Weighted clusters for the spin-1 bilinear-biquadratic model on the stacked Shastry–Sutherland lattice, J = (1, 1, 1), b = 0.5

Spins 1 sit on the infinite stacked Shastry–Sutherland lattice (identical layers directly above each other). Its 3D cell has four sites (A1 to A4), and A3(0,−1,0) is A3 shifted by (0,−1,0) cells. Each cell's 14 bonds form three symmetry classes:
class 1, J₁ = 1: A1–A3, A1–A3(0,−1,0), A1–A4, A1–A4(1,0,0), A2–A3, A2–A3(−1,0,0), A2–A4, A2–A4(0,1,0) (in a layer, making sheets)
class 2, J₂ = 1: A1–A2, A3–A4(1,1,0) (in a layer, making dimers)
class 3, J₃ = 1: A1–A1(0,0,1), A2–A2(0,0,1), A3–A3(0,0,1), A4–A4(0,0,1) (between layers, making chains)
H = Σ J [Sᵢ·Sⱼ + b (Sᵢ·Sⱼ)²] counts each bond once, with b = 0.5 and ħ = 1. Bound the ground-state energy per site, e.

Bounds are rounded outwards (lower ones down, upper ones up). Unless stated otherwise, gaps and percentages come from the printed numbers.

Let c₁, c₂, c₃ be the means of ⟨S·S⟩ over each class and q₁, q₂, q₃ those of ⟨(S·S)²⟩ over each class. Then e = 2c₁ + 0.5 c₂ + c₃ + q₁ + 0.25 q₂ + 0.5 q₃. One bond has S·S = −2, −1, 1 at total spin 0, 1, 2, with levels 0, −0.5, 1.5. Term by term, e ≥ −(7/2) × 0.5 = −1.7500.

Any state bounds e from above. These repeat a unit along the given cell vectors, perhaps with commuting or disjoint gates on top, so that interval arithmetic can evaluate them on the infinite lattice.
optimized unit | repeated by | e ≤
20 unentangled spins | (1,0,0) (0,1,2) (0,1,−3) | 0.7111
two 10-site clusters | (1,0,0) (0,1,2) (0,1,−3) | 0.5680
two 10-site clusters joined by six 3-site and one 2-site gate | (1,0,0) (0,1,2) (0,1,−3) | 0.4986

For Anderson's cluster bound, spread one cell's total couplings, 8 for c₁, 2 for c₂, 4 for c₃, 4 for q₁, 1 for q₂ and 2 for q₃, over the matching terms in a cluster, to make an operator W. Averaged over its symmetry copies, ⟨W⟩ = 4e in the ground state, so e ≥ λ/4 for its lowest eigenvalue λ. The weights can be tuned, and other terms added with weights that cancel over equivalent places, since neither changes that average. These are five of 25 clusters tried with tuned weights, each the best trade-off of bound and simplicity in its size range, except IV, picked as a weaker contrast:
I, a class-3 bond with three of its twelve neighbours: A1, A1(0,0,1), A3, A3(0,0,1), A2
II, A1 with five of its seven neighbours: A1, A2, A3, A4, A1(0,0,1), A1(0,0,−1)
III, A1 with its seven neighbours: A1, A2, A3, A4, A3(0,−1,0), A4(1,0,0), A1(0,0,1), A1(0,0,−1)
IV, a square with four of its 16 neighbours: A1, A2, A2(0,0,1), A1(0,0,1), A3, A4, A3(0,0,1), A4(0,0,1)
V, A1 with its seven neighbours and two further sites: A1, A2, A3, A4, A3(0,−1,0), A4(1,0,0), A1(0,0,1), A1(0,0,−1), A2(0,0,1), A2(0,0,−1)

The table has certified lower bounds on e, with the number of free weights in brackets. The gap is from a row's best bound to the best trial state's energy, relative to 1.8347, that state's depth below the infinite-temperature energy 7/3.
cluster | sites | bonds by class | equal weights | tuned weights | added pair terms | added four-site terms | gap | seconds
I | 5 | 3+1+2 | −0.8435 | −0.8138 (6) | −0.8059 (10) | −0.8059 (11) | 71% | <0.1
II | 6 | 4+1+2 | −0.2503 | −0.2065 (2) | none free | none free | 38% | 0.2
III | 8 | 6+2+2 | −0.2060 | 0.0563 (6) | 0.0568 (8) | none free | 24% | 0.6
IV | 8 | 8+2+4 | −0.2369 | −0.1955 (2) | none free | none free | 38% | 0.4
V | 10 | 6+4+4 | −0.2669 | 0.0775 (10) | 0.0964 (18) | not run | 22% | 13
On V, tuned weights close 45% of the gap from −0.2669 and added pair terms 2.5%.

Number the sites of V from 1 to 10. Each row's terms share its weight evenly.
for | terms | equal weight | mean in a ground state of that W | tuned weight
c₁ | 1–3, 1–4 | 8/3 | −0.850 | 3.835
c₁ | 1–5, 1–6 | 8/3 | −0.779 | 3.632
c₁ | 2–3, 2–4 | 8/3 | −0.964 | 0.533
c₂ | 1–2 | 0.5 | 0.224 | 1.523
c₂ | 5–6 | 0.5 | −1.000 | 0.294
c₂ | 7–9, 8–10 | 1 | −1.065 | 0.183
c₃ | 1–7, 1–8 | 2 | −0.786 | 3.462
c₃ | 2–9, 2–10 | 2 | −0.934 | 0.538
q₁ | 1–3, 1–4 | 4/3 | 1.696 | 2.441
q₁ | 1–5, 1–6 | 4/3 | 1.309 | 1.714
q₁ | 2–3, 2–4 | 4/3 | 1.678 | −0.155
q₂ | 1–2 | 0.25 | 1.175 | 1.033
q₂ | 5–6 | 0.25 | 1.000 | −0.349
q₂ | 7–9, 8–10 | 0.5 | 1.363 | 0.316
q₃ | 1–7, 1–8 | 1 | 1.671 | 1.66
q₃ | 2–9, 2–10 | 1 | 1.598 | 0.34
Equal weights let c₂ be −1.065 on 7–9 but 0.224 on the equivalent 1–2. Tuning gives these two terms the weights 0.092 and 1.5, and both means become −0.392 in a mixture of the tuned W's lowest states. For total Sᶻ = 3, 4, 5, 6, 7, W's lowest levels are 0.3102, 0.3102, 0.3102, 0.3521, 0.5354, and no other sector goes below the least of them. With these rounded weights, interval Cholesky factorization proves W ≥ 0.3101, so e ≥ 0.0775.

That optimum still tells apart operators that the lattice makes equivalent. Added terms equalize the sets (a), (b) and (c) in turn, each the best of up to four tried, using four of the eight further free weights.
set | added terms | mean just before its turn | weight
(a) | S·S on 3–7, 3–8, 4–7, 4–8 | 0.563 | 0.2357
(a) | S·S on 3–9, 3–10, 4–9, 4–10 | 0.468 | −0.6182
(a) | S·S on 5–7, 5–8, 6–7, 6–8 | 0.587 | 0.3825
(b) | S·S on 1–9, 1–10 | 0.122 | −0.336
(b) | S·S on 2–7, 2–8 | 0.306 | 0.336
(c) | (S·S)² on 1–9, 1–10 | 1.181 | 0.2029
(c) | (S·S)² on 2–7, 2–8 | 1.105 | −0.2029
The 16 earlier weights are now 4.0033, 3.5613, 0.4354, 1.5154, 0.2255, 0.2591, 3.561, 0.439, 2.294, 1.6594, 0.0466, 0.9081, −0.265, 0.3569, 1.5989, 0.4011. With this rounding, W ≥ 0.3759, so e ≥ 0.0939, a gain of 0.0164. With unrounded weights, the three steps bring 29%, 58% and 13% of the gain. The table's 0.0964 comes from a separate certificate, with all 18 free weights tuned to seven decimals.

The best lower bound is the table's entry for V with added pair terms, whose certificate isn't printed. So 0.0964 ≤ e ≤ 0.4986, which is 0.2125 to 0.6147 below the unentangled state's 0.7111. Diagonalizing 12 sites with periods (1,0,1) (1,0,−2) (0,1,1) gives an uncertified 0.5780, which the upper bound rules out for the infinite lattice.
uncertified mean | optimum of cluster V | best trial state | difference × coefficient in e
c₁ | −0.7546 | −0.7323 | 0.0446
c₂ | −0.3826 | −0.0941 | 0.1443
c₃ | −0.9434 | −0.8115 | 0.1319
q₁ | 1.5199 | 1.6579 | 0.1380
q₂ | 1.2145 | 1.1592 | −0.0138
q₃ | 1.8337 | 1.7481 | −0.0428
The last column adds up to 0.4022, which is cluster V's gap.

Retuning cluster III, without added terms, at other values of b gives these bounds, beside some of its uncertified means:
b | e ≥ | q₁ | q₂ | q₃
−0.1 | −3.7428 | 2.10 | 1.04 | 2.25
0.1 | −2.3796 | 1.96 | 1.05 | 2.21
0.3 | −1.1020 | 1.75 | 1.08 | 2.07
0.7 | 1.0922 | 1.37 | 1.17 | 1.61
0.9 | 2.0456 | 1.29 | 1.19 | 1.44
1.3 | 3.5683 | 1.01 | 1.01 | 1.03
Used as a trial state at another b, the original ground state has energy e + (2q₁ + 0.5 q₂ + q₃)(b − 0.5), which can't be below that row's bound. Since e ≤ 0.4986, b = 0.9 gives 2q₁ + 0.5 q₂ + q₃ ≥ (2.0456 − 0.4986)/0.4 ≥ 3.867 and b = −0.1 gives 2q₁ + 0.5 q₂ + q₃ ≤ (−3.7428 − 0.4986)/(−0.6) ≤ 7.069.